Free energy of the spin-½ Ising antiferromagnet in a tilted field on the star (3.12.12) lattice at T = 3/2

The infinite star (3.12.12) lattice has sites A to F in each cell (x,y). The bonds are A–B, A–C, A–F(0,−1), B–C, B–E(−1,0), C–D, D–E, D–F, E–F and their translates, where a bare letter means cell 0. Each site has Pauli matrices X, Y, Z, and H is the sum of ZᵢZⱼ over bonds and −2 Xᵢ − Zᵢ over sites. Bound f = −T ln tr e^(−H/T) per site.

Bounds are rounded outwards (lower ones down, upper ones up). Gaps and their scale Δ come from the printed numbers, and Δ is rounded up.

Cover the lattice with copies of a tile of N sites. The product of their Gibbs states gives Nf ≤ −T ln tr e^(−H_tile/T) + ⟨cut bonds⟩ (Gibbs–Bogoliubov). For a lower bound, put bonds related by H's symmetries in one class, and divide each coupling in the tile by the share of its class that the tiles keep. H is then the mean of that tiling's symmetric images, and as f is concave in H, Nf is at least the scaled tile's free energy.

The tile 1 = A, 2 = B, 3 = C, 4 = D, 5 = E, 6 = F has the trace e^(8.90) + e^(7.14) + 2e^(6.61) + e^(6.18) + e^(5.11) + … ≈ 11457, and the cut bonds add 0.1049, so f ≤ −2.3191. Scaling 3–4 by 3 makes the trace e^(9.49) + e^(8.39) + 2e^(7.19) + e^(6.19) + e^(5.81) + … ≈ 22514, so f ≥ −2.5055.

Now order the sites by y, then x, then letter. Give each a shield, a few earlier sites, and let h be its bonds to earlier sites plus its field. By strong subadditivity, f is at least the mean over sites of ⟨h⟩ − T[S(site and shield) − S(shield)]. Each term alone is at least −T ln λmax(R), where R is e^(−h/T) traced over the site.
A has the earlier neighbour F(0,−1), and R has eigenvalues 4.057, 6.7422. Its shield then grows by E(−1,0), F(1,−1).
B has the earlier neighbours A, E(−1,0), and R has eigenvalues 4.665 (×3), 11.154. Its shield then grows by F(1,−1).
C has the earlier neighbours B, A, and R has eigenvalues 4.665 (×3), 11.154. Its shield then grows by F(1,−1).
D has the earlier neighbour C, and R has eigenvalues 4.057, 6.7422. Its shield then grows by F(1,−1), F(−1,0).
E has the earlier neighbour D, and R has eigenvalues 4.057, 6.7422. Its shield then grows by F(1,−1), F(2,−1).
F has the earlier neighbours E, D, and R has eigenvalues 4.665 (×3), 11.154. Its shield then grows by F(−1,0).
So −(1/4) ln(6.7422 × 11.154 × 11.154 × 6.7422 × 6.7422 × 11.154) gives f ≥ −3.25. The Markov entropy decomposition instead minimizes that mean over density matrices that agree wherever their images under H's symmetries overlap, with shields grown to k sites. Its gap to the best tiling's f ≤ −2.3191 is given relative to Δ = 1.34, the most that the best lower bound lets f lie below −T ln 2.
k | unknown averages | f ≥ | gap/Δ | time
1 | 35 | −2.3814 | 4.6% | 0.2 s
2 | 90 | −2.3751 | 4.2% | 0.3 s
3 | 583 | −2.3750 | 4.2% | 2 s

These are some uncertified averages in the density matrices that attain those bounds, with a dash where none of them holds the sites.
average | k = 1 | k = 2 | k = 3
⟨ZZ⟩ on A, B | −0.178 | −0.172 | −0.172
⟨ZZ⟩ on A, F(0,−1) | −0.272 | −0.267 | −0.266
⟨X⟩ on A | 0.774 | 0.779 | 0.779
⟨Z⟩ on A | 0.159 | 0.159 | 0.159
⟨ZZ⟩ on A, E(−1,0) | 0.359 | 0.101 | 0.097
⟨ZZ⟩ on F(0,−1), E(−1,0) | – | −0.016 | −0.005
⟨ZZ⟩ on D, F(1,−1) | – | 0.077 | 0.033
⟨ZZ⟩ on C, F(1,−1) | – | −0.087 | 0.022

For comparison, the high-temperature series −T ln 2 − (13/4)T⁻¹ + (11/6)T⁻² + (29/24)T⁻³ is no bound. It is set beside the bounds on f here.
T | k = 2 ≥ | tiles ≤ | series
6 | −4.646 | −4.619 | −4.644
3 | −2.940 | −2.896 | −2.914
3/2 | −2.376 | −2.319 | −2.034
3/4 | −2.276 | −2.210 | 1.270
3/8 | −2.278 | −2.203 | 27.024